Ground-state positivity for the XYZ model on a triangle

Each site has a spin ½ with Pauli matrices X, Y, Z, and a string is a product of these. Without a trial state, bound ⟨O⟩ from below in every ground state, for
  (a) H = −2X₁X₂ − 2X₁X₃ − X₂X₃ + Y₁Y₂ + Y₁Y₃ + Y₂Y₃ + Z₁Z₂ + Z₁Z₃ + 2Z₂Z₃
    O = −Z₂Z₃
  (b) H = −2X₁X₂ − 2X₁X₃ − 2X₂X₃ − 3Y₁Y₂ − 3Y₁Y₃ − 3Y₂Y₃ + 2Z₁Z₂ + 2Z₁Z₃ + 2Z₂Z₃
    O = X₁X₃

Lower bounds are rounded down. Percentages come from the rounded numbers as printed.

(a) No operator A can lower a ground state's energy E₀, so ⟨A†[H, A]⟩ = ⟨A†(H − E₀)A⟩ ≥ 0. Write Re for the Hermitian part. A commutator with H has mean 0 in any eigenstate. Take
  A₁ = 2Y₁Y₂ + iY₁X₂Z₃ + 3iZ₁Y₂X₃ − iY₁Z₂X₃ − Y₁Y₃ + 11X₁X₂ − 4iX₁Y₂Z₃
    [H, A₁] = 2Z₁Z₂ + 2Z₁Z₃ − 8iZ₁Y₂X₃ − 18iZ₁X₂Y₃ − 16Z₂Z₃ − 6Y₁Y₂ + 6X₂X₃ + 10Y₂Y₃ + 2Y₁Y₃ + 16iY₁X₂Z₃ − 20iX₁Z₂Y₃ + 40iX₁Y₂Z₃ − 14X₁X₂
    Re(A₁†[H, A₁]) = −336 + 52X₁X₂ + 94X₂X₃ + 122X₁X₃ − 14Y₁Y₂ − 36Y₁Y₃ − 232Y₂Y₃ − 526Z₂Z₃ − 8Z₁Z₃ + 72Z₁Z₂
  i[H, X₁Y₂Z₃]/2 = 2Z₂Z₃ − 2Y₂Y₃ + Z₁Z₃ − X₁X₃ − Y₁Y₂ + 2X₁X₂, whose mean is 0
  i[H, X₁Z₂Y₃]/2 = −2Y₂Y₃ + 2Z₂Z₃ + Z₁Z₂ − X₁X₂ − Y₁Y₃ + 2X₁X₃, whose mean is 0
  i[H, Y₁X₂Z₃]/2 = 2Z₁Z₃ − Y₁Y₃ + Z₂Z₃ − X₂X₃ + X₁X₂ − 2Y₁Y₂, whose mean is 0
  i[H, Y₁Z₂X₃]/2 = 2Z₁Z₂ − Y₁Y₂ − X₂X₃ + Z₂Z₃ + X₁X₃ − 2Y₁Y₃, whose mean is 0
Let W = Re(A₁†[H, A₁]) − 64(i[H, X₁Y₂Z₃]/2) − 52(i[H, X₁Z₂Y₃]/2) + 36(i[H, Y₁X₂Z₃]/2) − 10(i[H, Y₁Z₂X₃]/2), and compare it with O term by term:
operator | coefficient in W | in 732·O
Z₂Z₃ | −526 − 64·2 − 52·2 + 36 − 10 = −732 | −732
X₁X₂ | 52 − 64·2 − 52·(−1) + 36 = 12 | 0
X₂X₃ | 94 + 36·(−1) − 10·(−1) = 68 | 0
X₁X₃ | 122 − 64·(−1) − 52·2 − 10 = 72 | 0
Y₁Y₂ | −14 − 64·(−1) + 36·(−2) − 10·(−1) = −12 | 0
Y₁Y₃ | −36 − 52·(−1) + 36·(−1) − 10·(−2) = 0 | 0
Y₂Y₃ | −232 − 64·(−2) − 52·(−2) = 0 | 0
Z₁Z₃ | −8 − 64 + 36·2 = 0 | 0
Z₁Z₂ | 72 − 52 − 10·2 = 0 | 0
1 | −336 | 0
So 732·O = W + 336 − 12X₁X₂ − 68X₂X₃ − 72X₁X₃ + 12Y₁Y₂. As ⟨W⟩ ≥ 0 and no string's mean exceeds 1 in size, ⟨O⟩ ≥ (336 − 12 − 68 − 72 − 12)/732 = 43/183 ≥ 0.2349.

Numerically (uncertified) the least mean is 0.268, of which the bound proves 88%.

(b) Take
  A₁ = 6Y₁ + 5iZ₁X₂ − 4Y₂ − 4iX₁Z₂ + iX₁Z₃
    [H, A₁] = −8iZ₁X₂ − 8Y₁ − 8iX₁Z₂ − 4Y₂ + 16iX₂Z₃ − 24iZ₁X₃ − 20Y₁X₂X₃ + 22X₁Y₂X₃ + 16iZ₂X₃ − 4Y₃ + 2X₁X₂Y₃ − 26Z₁Y₂Z₃ − 6Z₁Z₂Y₃ + 12Y₁Z₂Z₃ − 24iX₁Z₃
    Re(A₁†[H, A₁]) = −64 + 56X₁X₂ + 8Z₁Z₂ + 26Y₁Y₂ + 96X₁X₃ − 90X₂X₃ − 62Y₁Y₃ + 60Y₂Y₃ − 34Z₂Z₃ − 16Z₁Z₃
  A₂ = 2X₁Z₂Y₃ − X₁Y₂Z₃ − 3Y₁Z₂X₃ − 2iX₂X₃ − 4iZ₁Z₂
    [H, A₂] = 4iY₂Y₃ − 22iZ₂Z₃ + 24Z₁Y₂X₃ + 10iX₁X₃ − 16iY₁Y₂ + 24iZ₁Z₂ − 8iX₁X₂ + 28Y₁Z₂X₃ − 24X₁Z₂Y₃ − 16Z₁X₂Y₃ − 6iZ₁Z₃ + 18iX₂X₃ + 12Y₁X₂Z₃ − 4iY₁Y₃
    Re(A₂†[H, A₂]) = −264 − 170X₁X₂ + 240X₁X₃ + 48Z₂Z₃ + 210Y₁Y₃ + 232Z₁Z₃ + 168X₂X₃ + 52Y₁Y₂ − 82Z₁Z₂ + 10Y₂Y₃
  i[H, Z₁Y₂X₃]/2 = −2Y₁Y₂ + 2Z₁Z₂ + 3X₁X₃ − 3Z₁Z₃ + 2X₂X₃ − 2Y₂Y₃, whose mean is 0
  i[H, X₁Y₂Z₃]/2 = 2Z₂Z₃ − 2Y₂Y₃ − 3Z₁Z₃ + 3X₁X₃ − 2Y₁Y₂ + 2X₁X₂, whose mean is 0
  i[H, Y₁Z₂X₃]/2 = 2Z₁Z₂ − 2Y₁Y₂ + 3X₂X₃ − 3Z₂Z₃ + 2X₁X₃ − 2Y₁Y₃, whose mean is 0
  i[H, X₁Z₂Y₃]/2 = −2Y₂Y₃ + 2Z₂Z₃ − 3Z₁Z₂ + 3X₁X₂ − 2Y₁Y₃ + 2X₁X₃, whose mean is 0
Let W = 3Re(A₁†[H, A₁]) + Re(A₂†[H, A₂]) + 104(i[H, Z₁Y₂X₃]/2) − 43(i[H, X₁Y₂Z₃]/2) − 24(i[H, Y₁Z₂X₃]/2) + 34(i[H, X₁Z₂Y₃]/2):
operator | in W | in 731·O
X₁X₃ | 3·96 + 240 + 104·3 − 43·3 − 24·2 + 34·2 = 731 | 731
X₁X₂ | 3·56 − 170 − 43·2 + 34·3 = 14 | 0
Z₁Z₂ | 3·8 − 82 + 104·2 − 24·2 + 34·(−3) = 0 | 0
Y₁Y₂ | 3·26 + 52 + 104·(−2) − 43·(−2) − 24·(−2) = 56 | 0
X₂X₃ | 3·(−90) + 168 + 104·2 − 24·3 = 34 | 0
Y₁Y₃ | 3·(−62) + 210 − 24·(−2) + 34·(−2) = 4 | 0
Y₂Y₃ | 3·60 + 10 + 104·(−2) − 43·(−2) + 34·(−2) = 0 | 0
Z₂Z₃ | 3·(−34) + 48 − 43·2 − 24·(−3) + 34·2 = 0 | 0
Z₁Z₃ | 3·(−16) + 232 + 104·(−3) − 43·(−3) = 1 | 0
1 | 3·(−64) − 264 = −456 | 0
So 731·O = W + 456 − 14X₁X₂ − 56Y₁Y₂ − 34X₂X₃ − 4Y₁Y₃ − Z₁Z₃. Thus ⟨O⟩ ≥ (456 − 14 − 56 − 34 − 4 − 1)/731 = 347/731 ≥ 0.4746.

Numerically the least mean is 0.552, of which the bound proves 86%.